Conditions for an energy difference from 2-RDM bounds: 6 electrons in 8 orbitals of TiCN⁻ with its Ti–C bond stretched to 3.55 Å

TiCN⁻, with its Ti–C bond stretched from 2.05 to 3.55 Å. It lies along z. Bond lengths in Å: C–N 1.17. We keep 6 electrons in 8 atom-centred combinations of ROHF/def2-SVP orbitals of the triplet, and freeze the other 30. They are 1 = px(C), 2 = px(N), 3 = s(Ti), 4 = d(Ti), 5 = d′(Ti), 6 = d′′(Ti), 7 = d′′′(Ti), 8 = dz²(Ti).

H = Σ h_pq E_pq + ½ Σ (pq|rs)(E_pq E_rs − δ_qr E_ps), where E_pq = a_p†a_q + b_p†b_q, and a and b annihilate up and down electrons. Our bounds are for this finite model, defined by these rounded integrals, with h_pq = h_qp, (pq|rs) = (qp|rs) = (rs|pq) and all others zero. Repulsion integrals under 2 were replaced by their mean field. All energies are in millihartree.
h11 = −988, h22 = −1037, h33 = −1133, h44 = −1726, h55 = −1725, h66 = −1696, h77 = −1696, h88 = −1694, h12 = −191, h14 = 1, h16 = −1, h26 = 2, h38 = 23, h46 = −1, h57 = −1
(11|11) = 615, (11|22) = 376, (11|33) = 129, (11|44) = 147, (11|55) = 147, (11|66) = 146, (11|77) = 146, (11|88) = 154, (22|22) = 728, (22|33) = 102, (22|44) = 111, (22|55) = 111, (22|66) = 111, (22|77) = 111, (22|88) = 114, (33|33) = 235, (33|44) = 295, (33|55) = 295, (33|66) = 293, (33|77) = 293, (33|88) = 292, (44|44) = 678, (44|55) = 617, (44|66) = 605, (44|77) = 621, (44|88) = 611, (55|55) = 678, (55|66) = 621, (55|77) = 605, (55|88) = 611, (66|66) = 635, (66|77) = 586, (66|88) = 586, (77|77) = 635, (77|88) = 586, (88|88) = 633
(12|12) = 8, (34|34) = 7, (35|35) = 7, (36|36) = 9, (37|37) = 9, (38|38) = 8, (45|45) = 30, (46|46) = 25, (47|47) = 17, (48|48) = 22, (56|56) = 17, (57|57) = 25, (58|58) = 22, (67|67) = 25, (68|68) = 24, (78|78) = 24
(11|12) = −10, (11|46) = 2, (11|57) = 2, (22|12) = −14, (44|12) = −2, (44|14) = −4, (44|16) = −2, (44|35) = −3, (44|38) = −12, (44|78) = −10, (55|12) = −2, (55|14) = −3, (55|16) = −2, (55|35) = 3, (55|38) = −12, (55|78) = 10, (66|12) = −2, (66|14) = −3, (66|16) = −2, (66|37) = 3, (66|38) = −13, (66|57) = −10, (66|58) = 8, (77|12) = −2, (77|14) = −3, (77|16) = −2, (77|37) = −3, (77|38) = −13, (77|46) = −10, (77|58) = −8, (88|12) = −2, (88|14) = −3, (88|16) = −2, (88|38) = −7, (88|46) = 11, (88|57) = 11
(34|45) = −3, (34|68) = 3, (35|78) = 3, (36|47) = 2, (36|48) = 3, (36|56) = 2, (36|67) = 3, (36|68) = −3, (37|46) = 2, (37|57) = −2, (37|58) = 3, (37|78) = −3, (38|46) = 2, (38|57) = 2, (45|67) = −8, (45|68) = −10, (46|57) = 4, (46|58) = 5, (46|78) = −4, (47|48) = 5, (47|56) = 4, (47|67) = 5, (47|68) = −4, (48|56) = 5, (48|67) = 8, (48|68) = −5, (56|67) = 5, (56|68) = −4, (57|58) = −5, (57|78) = 4, (58|78) = −5

Let Δ be the energy of the lowest quartet with 7 electrons less that of the lowest triplet with 6, which is the energy of attaching an electron within these orbitals. The difference of two lower bounds only estimates Δ. A rigorous window takes each lower bound against the other state's upper bound, so its width is the sum of the two gaps. Which conditions narrow it? The variational 2-RDM (two-electron reduced density matrix) lower bound, or bootstrap, is a semidefinite program. Its unknowns are the one- and two-body moments (expectation values), and it minimizes ⟨H⟩ under conditions that the true state meets. The moments that it finds, the minimizer, need not be those of any state. They can be taken real, and averaged over spin rotations and the changes of orbitals' signs that leave H unchanged. For an open shell, averaging over rotations makes the program smaller but the bound weaker. We start with the sum rules ⟨N⟩ = 6, ⟨E_pq N⟩ = 6⟨E_pq⟩ and ⟨S²⟩ = 2 for the triplet, or ⟨N⟩ = 7, ⟨E_pq N⟩ = 7⟨E_pq⟩ and ⟨S²⟩ = 15/4 for the quartet, and with ⟨O†O⟩ ≥ 0 for every O that removes two electrons (the P condition), adds two (Q) or moves one (G). At each step we try further conditions, going on to larger ones, up to a limit, if none gains much. We shortlist them by their results, and from that list keep for both states the cheapest that narrows the window at least two thirds as much as the best. Where a cost differs between the states we give the larger.

For orbital 1, say, n1 = E11, m1 = 2 − n1, q1 = n1 − 1, S1 is its spin, and z1, s1 and d1 project on zero, single and double occupation. Numbers are computed in floating point unless they are called proved. Proved bounds are rounded outwards. Unproved energies and gains can be off by 1 in their last digit, as we round them so that they add up. Working uses the printed numbers, an expectation value given without working uses the unrounded moments, and a 0 may be a small number rounded.

The upper bounds come from trial states. Their main configurations are given as the number of electrons in each orbital, with their weights rounded down.
With 6 electrons, the lowest triplet eigenvector is at −4693.474, with 11211000 64.2%, 02211000 24.8%, 20211000 10.4%, 11200110 0.08%, 11210010 0.04%, 11201100 0.03%.
With 7 electrons, the lowest quartet eigenvector is at −4410.565, with 11200111 62.4%, 02200111 27.8%, 20200111 9.0%, 11201101 0.09%, 11210011 0.09%, 11211001 0.08%.
They put Δ at 282.909.

Step 1. P, Q and G leave gaps of 0.881 and 11.657. So the difference of the two lower bounds has an error of −10.776, and the window on Δ has width 12.538.

We look at the triplet. We show a few of the moments, rounded, in units of 10⁻⁴. We mostly pick ones that differ a lot from the trial state's, or that a test below depends on.
moment | meaning | trial state | minimizer
n6 | electrons in d′′(Ti) | 30 | 151
q1m3 | excess electrons in px(C) times holes in s(Ti) | −3 | 16
q2m3 | excess electrons in px(N) times holes in s(Ti) | 3 | 32
S1·S4 | spin correlation of px(C) and d(Ti) | −1 | −72
S2·S5 | spin correlation of px(N) and d′(Ti) | 1 | 64
E63² | a pair from s(Ti) to d′′(Ti) | −296 | −655
E73² | a pair from s(Ti) to d′′′(Ti) | −295 | −657
Against the trial state, the minimizer changes the terms of H that move no electrons by +0.93. Among the others, it saves most on moving a pair from s(Ti) to d′′′(Ti) (−0.33), then a pair from s(Ti) to d′′(Ti) (−0.32), then two electrons from s(Ti) and d(Ti) to d′′(Ti) and dz²(Ti) (−0.25).

To find the numbered tests, we scan thousands of simple inequalities at the minimizer, and pick a few that it breaks, favouring short ones with a large estimated gain.

(1) An odd number of electrons in px(C), px(N) and s(Ti) leaves a net spin. With Y = q1 + q2 − m3 + 1 and T = S1 + S2 + S3, Y + 2Tz is odd, so its square is at least 1, and averaging over rotations gives 3Y² + 4T² ≥ 3.
⟨Y²⟩ = ⟨3 + 2 q1 + 2 q2 − m3 − s1 − s2 + 2 z3 + 2 q1q2 − 2 q1m3 − 2 q2m3⟩ = 30000 + 2(−1456) + 2(1440) − 114 − 6449 − 6456 + 2(29) + 2(−3540) − 2(16) − 2(32) = 9831
⟨T²⟩ = ⟨¾ s1 + ¾ s2 + ¾ s3 + 2 S1·S2 + 2 S1·S3 + 2 S2·S3⟩ = ¾(6449) + ¾(6456) + ¾(56) + 2(−4833) + 2(−1) + 2(0) ≈ 53
⟨3Y² + 4T² − 3⟩ = 3(9831) + 4(53) − 30000 = −295, which is impossible. The trial state gives 0.5.

We look at the quartet.
moment | meaning | trial state | minimizer
n4 | electrons in d(Ti) | 31 | 5324
n5 | electrons in d′(Ti) | 31 | 5201
s1 | px(C) singly occupied | 6284 | 6288
q2n4 | excess electrons in px(N) times electrons in d(Ti) | 5 | 1048
E46 | an electron from d′′(Ti) to d(Ti) | −402 | −36
Against the trial state, the minimizer changes the terms of H that move no electrons by +19.06. Among the others, it saves most on moving an electron from d′′(Ti) to d(Ti) (−5.31), then an electron from d′′′(Ti) to d′(Ti) (−5.29), then an electron from d′′′(Ti) to dz²(Ti) (−5.05).

(2) X = n4 − q1 − q2 takes integer values, so X² ≥ X.
⟨X⟩ = ⟨n4 − q1 − q2⟩ = 5324 − (−1878) − 1889 = 5313
⟨X²⟩ = ⟨2 + n4 − s1 − s2 + 2 d4 + 2 q1q2 − 2 q1n4 − 2 q2n4⟩ = 20000 + 5324 − 6288 − 6286 + 2(2) + 2(−3707) − 2(−951) − 2(1048) = 5146
⟨½X(X − 1)⟩ = ½(5146) − ½(5313) = −83.5, which is impossible. The trial state gives 3.2.

Erdahl's T1 condition is ⟨O†O + OO†⟩ ≥ 0 for any sum O of products of three annihilators. The three-body terms cancel. T2 is like T1, but for products of a creator followed by two annihilators. Three sets in braces give the orbitals for each of O's three factors. Doublet or quartet limits O to that spin. We can ask that a few orbitals have a positive reduced density matrix, with only the electron numbers and spins that the other orbitals can complete. Its higher moments are new unknowns, shared with any other condition on those orbitals.
A condition's cost is its number of Lagrange multipliers: one for an equation or inequality, and r(r + 1)/2 for each spin block with r rows, which makes 6304 for P, Q and G. Its gain is the rise in the bound when we add it and solve again.
To search for good orbitals for a type of condition, we estimate the gains of many choices for one state, solve with up to three of the most promising, and list the best for that state. Other candidates may just take the orbitals of a numbered test. In all we solve with 12 conditions, and list 9.
condition | cost | triplet's gain | quartet's gain | error | width
(2) alone | 1 | 0.000 | 0.079 | −10.697 | 12.459
(1) for every choice of orbitals | 56 | 0.149 | 0.002 | −10.923 | 12.387
density matrix of {1,2,3} | 104 | 0.364 | 0.004 | −11.136 | 12.170
(2) for every choice of orbitals | 168 | 0.075 | 0.144 | −10.707 | 12.319
quartet T2 on {1,2,4,5,6}†{1,4,6}{2,4,6} | 465 | 0.003 | 0.010 | −10.769 | 12.525
T1 on {1,2}{1,2,8}{1,2,4,6,7} | 520 | 0.031 | 0.159 | −10.648 | 12.348
T1 on {1,3}{1,5,6}{2,4,7} | 681 | 0.374 | 0.030 | −11.120 | 12.134
T2 on {5,6,7,8}†{7,8}{4,6,7} | 1200 | 0.003 | 2.797 | −7.982 | 9.738
doublet T2 on {5,6,7,8}†{4,7,8}{6,7,8} | 1596 | 0.008 | 5.151 | −5.633 | 7.379
We keep doublet T2 on {5,6,7,8}†{4,7,8}{6,7,8}, and the gaps become 0.873 and 6.506.

Step 2. The quartet has the larger gap.
moment | meaning | trial state | minimizer
n4 | electrons in d(Ti) | 31 | 5831
q8 | excess electrons in dz²(Ti) | 5 | −4092
n4q7 | electrons in d(Ti) times excess electrons in d′′′(Ti) | −14 | −2914
q2n5 | excess electrons in px(N) times electrons in d′(Ti) | 5 | 817
E57 | an electron from d′′′(Ti) to d′(Ti) | −404 | −70

The negative eigenvalues of the whole T1 matrix, over spin orbitals, add up to −1003 in those units, with most weight on products of the orbitals 126 (17%), 128 (16%), 127 (16%) and 124 (14%). Those of T2 add up to −9789, led by 6†47 (4%), 8†47 (3%), 5†12 (3%) and 5†47 (2%).

(3) X = n4 + q7, the electrons in d(Ti) and d′′′(Ti) less 1, takes integer values, so X² ≥ X.
⟨X⟩ = ⟨n4 + q7⟩ = 5831 + (−2610) = 3221
⟨X²⟩ = ⟨1 + n4 + 2 d4 − s7 + 2 n4q7⟩ = 10000 + 5831 + 2(2) − 7384 + 2(−2914) = 2623
⟨½X(X − 1)⟩ = ½(2623) − ½(3221) = −299, which is impossible. The trial state gives 16.

(4) An odd number of electrons in px(C) and px(N) leaves a net spin. With Y = q1 + q2 − 2 n5 + 1 and T = S1 + S2, Y + 2Tz is odd, so 3Y² + 4T² ≥ 3.
⟨Y²⟩ = ⟨3 + 2 q1 + 2 q2 − s1 − s2 + 8 d5 + 2 q1q2 − 4 q1n5 − 4 q2n5⟩ = 30000 + 2(−1873) + 2(1889) − 6290 − 6288 + 8(3) + 2(−3703) − 4(−679) − 4(817) = 9520
⟨T²⟩ = ⟨¾ s1 + ¾ s2 + 2 S1·S2⟩ = ¾(6290) + ¾(6288) + 2(−4710) = 13.5
⟨3Y² + 4T² − 3⟩ = 3(9520) + 4(13.5) − 30000 = −1386, which is impossible. The trial state gives 34.

Braces limit O to some orbitals.
We solve with 17 conditions, and list 10. From a long list like this one we also drop some at random, but never the best of all for that state.
condition | cost | triplet's gain | quartet's gain | error | width
(3) alone | 1 | 0.000 | 0.074 | −5.559 | 7.305
(4) alone | 1 | 0.000 | 0.060 | −5.573 | 7.319
density matrix of {4,7} | 15 | 0.000 | 0.074 | −5.559 | 7.305
density matrix of {1,2,5} | 104 | 0.077 | 0.179 | −5.531 | 7.123
T1 on {1,2,5,8} | 220 | 0.021 | 0.105 | −5.549 | 7.253
density matrices of {1,2,4}, {1,2,5}, {1,2,7} and {5,7,8} | 416 | 0.105 | 0.490 | −5.248 | 6.784
density matrix of {4,5,6,7} | 879 | 0.050 | 2.863 | −2.820 | 4.466
T1 on {1,2}{1,2,4,7}{2,5,6,8} | 1143 | 0.036 | 0.454 | −5.215 | 6.889
density matrices of {4,5,6,7} and {4,6,7,8} | 1758 | 0.114 | 4.680 | −1.067 | 2.585
T2 on {4,6,7,8}†{5,7,8}{4,5,6,8} | 3906 | 0.008 | 2.244 | −3.397 | 5.127
We keep the density matrices of {4,5,6,7} and {4,6,7,8}, and the gaps become 0.759 and 1.826.

Step 3. The quartet has the larger gap.
moment | meaning | trial state | minimizer
n4 | electrons in d(Ti) | 31 | 4188
n5 | electrons in d′(Ti) | 31 | 4910
q7 | excess electrons in d′′′(Ti) | −29 | −2711
z3 | s(Ti) empty | 1 | 7
E57 | an electron from d′′′(Ti) to d′(Ti) | −404 | 18

(5) W = 2 S3·S8 + S3·S5 vanishes unless s(Ti) has an unpaired electron. If only orbital 8 has one too, W ≥ −3/2, and if only 5 has, W ≥ −¾. If both have, W is ¾ in the quartet and −¾ ± ½√3 in the doublets. So, rounding down, W ≥ −(13/8) s3.
⟨(13/8) s3 + 2 S3·S8 + S3·S5⟩ = (13/8)(8) + 2(−9) + (−3) = −8, which is impossible. The trial state gives 12.

(6) X = −q1 − q2 − q7, or 3 less the electrons in px(C), px(N) and d′′′(Ti), takes integer values, so X² ≥ X.
⟨X⟩ = ⟨−q1 − q2 − q7⟩ = −(−1881) − 1897 − (−2711) = 2695
⟨X²⟩ = ⟨3 − s1 − s2 − s7 + 2 q1q2 + 2 q1q7 + 2 q2q7⟩ = 30000 − 6289 − 6286 − 7287 + 2(−3704) + 2(424) + 2(−509) = 2560
⟨½X(X − 1)⟩ = ½(2560) − ½(2695) = −67.5, which is impossible. The trial state gives 2.6.

T2′ extends T2 by letting each of its two squares add its own single annihilators, on any of the same orbitals, to O.
We solve with 18 conditions, and list 11.
condition | cost | triplet's gain | quartet's gain | error | width
(6) alone | 1 | 0.000 | 0.065 | −1.002 | 2.520
(6) for every choice of orbitals | 56 | 0.071 | 0.142 | −0.996 | 2.372
density matrix of {3,5,8} | 104 | 0.019 | 0.054 | −1.032 | 2.512
(5) for every choice of orbitals | 336 | 0.000 | 0.012 | −1.055 | 2.573
quartet T2 on {3,4,5,6,8}†{3,8}{4,5,6,7,8} | 1035 | 0.000 | 0.090 | −0.977 | 2.495
doublet T2 on {4,5,7,8}†{4,5}{6,7,8} | 1176 | 0.000 | 0.272 | −0.795 | 2.313
doublet T2 on {1,2,6,7,8}†{1,2}{1,2,4,5} | 1830 | 0.152 | 0.019 | −1.200 | 2.414
T1 on {1,2,4,5,6,7} | 2695 | 0.025 | 0.217 | −0.875 | 2.343
T1 on {1,2,4,5,6,7,8} | 6958 | 0.025 | 0.252 | −0.840 | 2.308
T2′ on {4,5,6,8}†{4,6,7}{2,4,5,7,8} | 7962 | 0.000 | 1.432 | +0.365 | 1.153
T2′ on {4,5,6,7,8} | 10455 | 0.003 | 1.503 | +0.433 | 1.079
We keep T2′ on {4,5,6,8}†{4,6,7}{2,4,5,7,8}, and the gaps become 0.759 and 0.394.

For comparison, P, Q and G would leave 0.412 and 11.462 with all of T1 at a cost of 15792, or 0.150 and 0.043 with all of T2′ at a cost of 164856.

For the member of the multiplet with Sz = S, which S₊ annihilates, instead of the average over rotations, P, Q and G alone would cost 18200 and leave an energy gap of 0.546 for the triplet and 0.073 for the quartet.

For the conditions that we kept, the Lagrange multipliers write H as a constant plus terms with nonnegative expectation values (a sum-of-squares certificate, too long to print). Rounding them and the trial states, checking in exact arithmetic and rounding the result outwards proves −4694.234 ≤ E(triplet) ≤ −4693.474 and −4410.959 ≤ E(quartet) ≤ −4410.564.
So 282.515 ≤ Δ ≤ 283.670.